Sturmian bounds for H₈⁷⁺ as a piece of the face-centred cubic lattice

Nuclei 1–8, each of charge 1, are fixed at (0,0,2), (0,1,1), (0,2,0), (0,2,2), (1,1,0), (1,1,2), (2,1,1) and (2,2,2), in units of 1/√2. An electron in ℝ³, at distances r₁, …, r₈ from them, has H = −½Δ − 1/r₁ − … − 1/r₈ in atomic units. We enclose its ground energy E.

Bounds are rounded outwards (lower ones down, upper ones up), and the ratios Mv/v up for E's lower bound and down for its upper one. Gaps and percentages of −E come from the printed bounds.

The point group Cs makes the sites within {2,6}, {3,8} and {5,7} equivalent. The table gives the distances Rᵢⱼ, the potential of the other charges Zⱼ, and ⟨H⟩ (rounded up) in each nucleus's own 1s orbital. Distances, overlaps and matrices are shown rounded, but used unrounded.
site | to 1 | to 2 | to 3 | to 4 | to 5 | to 6 | to 7 | to 8 | Σ Zⱼ/Rᵢⱼ | 1s energy
1 | 0 | 1 | 2 | 1.41 | 1.73 | 1 | 1.73 | 2 | 4.86 | −4.56
2 | 1 | 0 | 1 | 1 | 1 | 1 | 1.41 | 1.73 | 6.28 | −5.28
3 | 2 | 1 | 0 | 1.41 | 1 | 1.73 | 1.73 | 2 | 4.86 | −4.56
4 | 1.41 | 1 | 1.41 | 0 | 1.73 | 1 | 1.73 | 1.41 | 5.28 | −4.83
5 | 1.73 | 1 | 1 | 1.73 | 0 | 1.41 | 1 | 1.73 | 5.44 | −4.87
Site 2 gives E ≤ −5.28, and merging all 8 units of charge gives E ≥ −32.

In the inner product of −½Δ + k²/2, k/rᵢ = Σₙ Pᵢₙ/n, where Pᵢₙ projects on the n² Sturmians of shell n about site i (hydrogen orbitals, all with exponent k). So H ≥ −k²/2 exactly when K = Σ ZᵢPᵢₙ/n is at most k (Birman–Schwinger). Past shell N, replacing 1/n by 1/(N+1) raises K and gives a lower bound on E, while replacing it by 0 gives an upper bound. As Σₙ Pᵢₙ = 1, either leaves a finite matrix.

For N = 1, K ≤ 4 + ½Σ ZᵢPᵢ₁, and that sum's nonzero eigenvalues are those of Mᵢⱼ = S(Rᵢⱼ)Zⱼ, with the overlap S(R) = (1+kR)e^(−kR). For a positive v, the top one lies between the least and greatest (Mv)ᵢ/vᵢ (Collatz–Wielandt). At k = 4.7, S(1) = 0.052, S(1.41) = 0.0099, S(1.73) = 0.0027 and S(2) = 0.00086. Here are M, with its columns summed over equivalent sites, and a v:
M | 1 | 2,6 | 3,8 | 4 | 5,7 | v | Mv/v
1 | 1 | 0.104 | 0.002 | 0.010 | 0.005 | 1 | 1.121
2 | 0.052 | 1.052 | 0.055 | 0.052 | 0.062 | 1 | 1.272
3 | 0.001 | 0.055 | 1.001 | 0.010 | 0.055 | 1 | 1.121
4 | 0.010 | 0.104 | 0.020 | 1 | 0.005 | 1 | 1.139
5 | 0.003 | 0.062 | 0.055 | 0.003 | 1.052 | 1 | 1.174
So K ≤ 4 + 1.272/2 ≤ 4.7, and E ≥ −11.045.
For the upper bound, K ≥ Σ ZᵢPᵢ₁. At k = 2.35, S(1) = 0.319, S(1.41) = 0.156, S(1.73) = 0.087 and S(2) = 0.052. Here are M, with its columns summed over equivalent sites, and a v:
M | 1 | 2,6 | 3,8 | 4 | 5,7 | v | Mv/v
1 | 1 | 0.639 | 0.104 | 0.156 | 0.173 | 5 | 2.520
2 | 0.319 | 1.319 | 0.406 | 0.319 | 0.475 | 8 | 2.369
3 | 0.052 | 0.406 | 1.052 | 0.156 | 0.406 | 5 | 2.427
4 | 0.156 | 0.639 | 0.312 | 1 | 0.173 | 6 | 2.414
5 | 0.087 | 0.475 | 0.406 | 0.087 | 1.319 | 6 | 2.450
So K reaches 2.369 ≥ 2.35, and E ≤ −2.76125.

More shells, with k tuned, give these bounds in interval arithmetic. Only functions invariant under Cs are needed, as the ground state is positive.
N | functions | tail 8/(N+1) | lower | upper | gap/(−E) | time
1 | 5 | 4 | −10.6 | −2.8 | 115% | 40 ms
2 | 23 | 8/3 | −7.33 | −4.74 | 38% | 30 ms
3 | 62 | 2 | −6.88 | −6.11 | 11% | 30 ms
4 | 130 | 8/5 | −6.82 | −6.66 | 2.4% | 50 ms
6 | 385 | 8/7 | −6.797 | −6.771 | 0.38% | 0.2 s
8 | 852 | 8/9 | −6.792 | −6.780 | 0.18% | 0.7 s
10 | 1595 | 8/11 | −6.7898 | −6.7836 | 0.091% | 3.3 s
From N = 6 to 10 the gap falls like N^−2.8. The upper bound passes site 2's −5.28 by N = 3. An uncertified Ritz calculation in 380 Gaussians gives −6.7874.

A cut only misprices the weight beyond it. Here, uncertified, are the N = 10 trial state's weights ⟨Pᵢₙ⟩ in percent, the Gaussians' ⟨1/rᵢ⟩ = −∂E/∂Zᵢ, and the same derivative of the N = 2 lower bound.
site | n=1 | 2 | 3 | 4 | 5 | n>5 | ⟨1/rᵢ⟩ | at N=2
1 | 7.0 | 25.4 | 40.3 | 22.7 | 3.2 | 1.4 | 0.895 | 1.16
2 | 30.2 | 42.9 | 22.0 | 3.5 | 0.8 | 0.6 | 1.36 | 1.61
3 | 5.7 | 21.4 | 37.1 | 26.5 | 6.8 | 2.5 | 0.838 | 1.11
4 | 11.9 | 33.5 | 38.7 | 13.5 | 1.1 | 1.3 | 1.02 | 1.25
5 | 12.0 | 31.4 | 36.6 | 16.3 | 2.3 | 1.4 | 1.01 | 1.25
So ⟨−½Δ⟩ ≈ −6.787 + 0.895 + 2×1.36 + 2×0.838 + 1.02 + 2×1.01 ≈ 1.5. Cutting only some sites from 8 shells to 2 drops the lower bound from −6.792 to −6.974 for {3,8} (2.7% of −E), −6.897 for {5,7} (1.5%), −6.858 for {1} (0.97%), −6.832 for {4} (0.59%) and −6.821 for {2,6} (0.43%).

Taking one nucleus away, with the others fixed, releases its repulsion less the rise in E:
removed | N | new E | repulsion lost | net energy released
1 | 9 | [−5.9649, −5.9577] | [4.8618, 4.8619] | [4.029, 4.044]
2 | 7 | [−5.613, −5.597] | [6.2844, 6.2845] | [5.091, 5.114]
3 | 7 | [−6.020, −6.006] | [4.8618, 4.8619] | [4.078, 4.099]
4 | 9 | [−5.8611, −5.8537] | [5.2760, 5.2761] | [4.339, 4.354]
5 | 7 | [−5.885, −5.870] | [5.4391, 5.4392] | [4.519, 4.541]
Losing nucleus 2 provably releases most among these.